A one-dimensional cluster A₂BC with contact forces

The real line holds two bosons A of mass 5, one particle B of mass 3 and one particle C of mass 1. H = Σpᵢ²/2mᵢ + Σgᵢⱼδ(xᵢ − xⱼ) over six pairs (ħ = 1), where g(AA) = 1, g(AB) = −3, g(AC) = −1 and g(BC) = −3. Is A₂BC stable, and where is the bottom E of its spectrum?

Decimal bounds, including those on the margin of stability, are rounded outwards (lower ones down, upper ones up). Percentages come from the printed bounds.

A pair of reduced mass μ has the cusp exp(−κ|x|), with κ = −μg: κ(AA) = −1 × 5/2 = −5/2, κ(AB) = 3 × 15/8 = 45/8, κ(AC) = 1 × 5/6 = 5/6 and κ(BC) = 3 × 3/4 = 9/4. So AB is bound at −½ × 45/8 × 3 = −135/16, AC is bound at −½ × 5/6 × 1 = −5/12 and BC is bound at −½ × 9/4 × 3 = −27/8.

Hall–Post: the internal kinetic energy is the sum of the pairs' relative ones with weights (mᵢ + mⱼ)/14, and each weight divides that pair's energy. Dropping the AA repulsion leaves E ≥ −2 × (135/16)/(4/7) − 2 × (5/12)/(3/7) − (27/8)/(2/7) = −12467/288 ≥ −43.2882.

Barta: E is at least the least Hψ/ψ of any positive ψ. The product ψ of the six cusps cancels every δ, and decays in each gap at the rate a = Σκ of the pairs spanning it. With vᵢ = −∂ᵢ ln ψ/mᵢ, the six orderings up to reflection have
ordering | a | v | Hψ/ψ = −Σ½mv² | probability
AABC | 95/24, 155/12, 47/12 | −19/24, −43/24, 3, 47/12 | −1805/1152 − 9245/1152 − 27/2 − 2209/288 = −17719/576 | 0.1505
AACB | 95/24, 155/12, 27/2 | −19/24, −43/24, −7/12, 9/2 | −1805/1152 − 9245/1152 − 49/288 − 243/8 = −23119/576 | 0.0437
ABAC | 95/24, 149/24, 47/12 | −19/24, −3/4, 11/24, 47/12 | −1805/1152 − 27/32 − 605/1152 − 2209/288 = −6109/576 | 0.3132
ABCA | 95/24, 149/24, 95/24 | −19/24, −3/4, 9/4, 19/24 | −1805/1152 − 27/32 − 81/32 − 1805/1152 = −3749/576 | 0.3099
ACAB | 95/24, 149/24, 27/2 | −19/24, −9/4, −35/24, 9/2 | −1805/1152 − 81/32 − 6125/1152 − 243/8 = −22919/576 | 0.0909
BAAC | 27/2, 149/24, 47/12 | −9/2, 35/24, 11/24, 47/12 | −243/8 − 6125/1152 − 605/1152 − 2209/288 = −25279/576 | 0.0918
The least value, in BAAC, proves E ≥ −25279/576 ≥ −43.8872. The probabilities go as 1/Πa, and averaging with their unrounded values gives E ≤ −19.3682.

The v need not be a gradient. Squaring ∂ᵢ + mᵢvᵢ proves E ≥ −max Σ½mv² whenever the separation speeds of two neighbours, before and after their exchange, add up to at least −2g: −2 for AA, 6 for AB, 2 for AC and 6 for BC. The optimum rounds to this, with v reversed and negated in mirror images.
ordering | v | Σ½mv²
AABC | −0.63, −1.63, 2.41, 4.09 | 24.7107
AACB | −0.47, −1.47, −0.82, 3.5 | 24.6657
ABAC | −1.98, −0.52, 1.44, 4.3 | 24.6356
ABCA | −2.22, −0.29, 2.71, 1.85 | 24.67545
ACAB | −1.19, −1.9, −0.55, 3.52 | 24.6871
BAAC | −3.33, 1.21, 0.21, 2.92 | 24.66705
In AABC, for instance, AA has 2 × (−1) = −2, AB has 4.04 + 1.96 = 6 with ABAC and BC has 1.68 + 4.32 = 6 with AACB. Hence E ≥ −24.7107.

For an upper bound, let the rate in a gap depend freely on the two groups that it separates: a = 6.7 for A–ABC, 11.8 for B–A₂C, 3.9 for C–A₂B, 12.1 for A₂–BC and 8.6 for AB–AC.
ordering | probability, rounded to sum to 1 | v | Σ½mv² | contacts Σga
AABC | 0.2074 | −1.34, −1.08, 41/15, 3.9 | 26.22 | 6.7 − 36.3 − 11.7 = −41.3
AACB | 0.0686 | −1.34, −1.08, 0.3, 59/15 | 30.66 | 6.7 − 12.1 − 35.4 = −40.8
ABAC | 0.2919 | −1.34, −19/30, 0.94, 3.9 | 14.90 | −20.1 − 25.8 − 3.9 = −49.8
ABCA | 0.1699 | −1.34, −19/30, 1.9, 1.34 | 11.38 | −20.1 − 25.8 − 6.7 = −52.6
ACAB | 0.0965 | −1.34, −1.9, −0.64, 59/15 | 30.52 | −6.7 − 8.6 − 35.4 = −50.7
BAAC | 0.1657 | −59/15, 0.64, 0.94, 3.9 | 34.04 | −35.4 + 8.6 − 3.9 = −30.7
The unrounded entries give E ≤ −22.4044, and sums of 3, 8 and 24 such functions, with identical particles told apart and then symmetrized, give −22.8941, −23.0596 and −23.1155 (1.1 s).

Against E ≤ −23.1155, relative gaps are 87% for Hall–Post, 90% for Barta and 6.7% for the unrounded v, whose bound is −24.6730 (10 ms). Dropping the AA repulsion lowers that to −27.379. Uncertified, the optimum's multipliers (and the trial state) give probability 0.229 (0.276) to ABAC, 0.233 (0.213) to AABC and 0.228 (0.181) to BAAC, the trial state's three likeliest orderings, while ⟨δ⟩ is 1.85 (2.88) for AA, 6.10 (5.74) for AB, 2.53 (2.61) for AC and 3.18 (3.13) for BC.

The same bound on the fragments gives thresholds of at least −16.7764 for C + A₂B, at least −14.2574 for A + ABC, −425/48 for AB + AC, −27/8 for A₂ + BC and at least −1.0037 for B + A₂C. So A₂BC is stable, by at least 6.3391, or about 27% of |E|.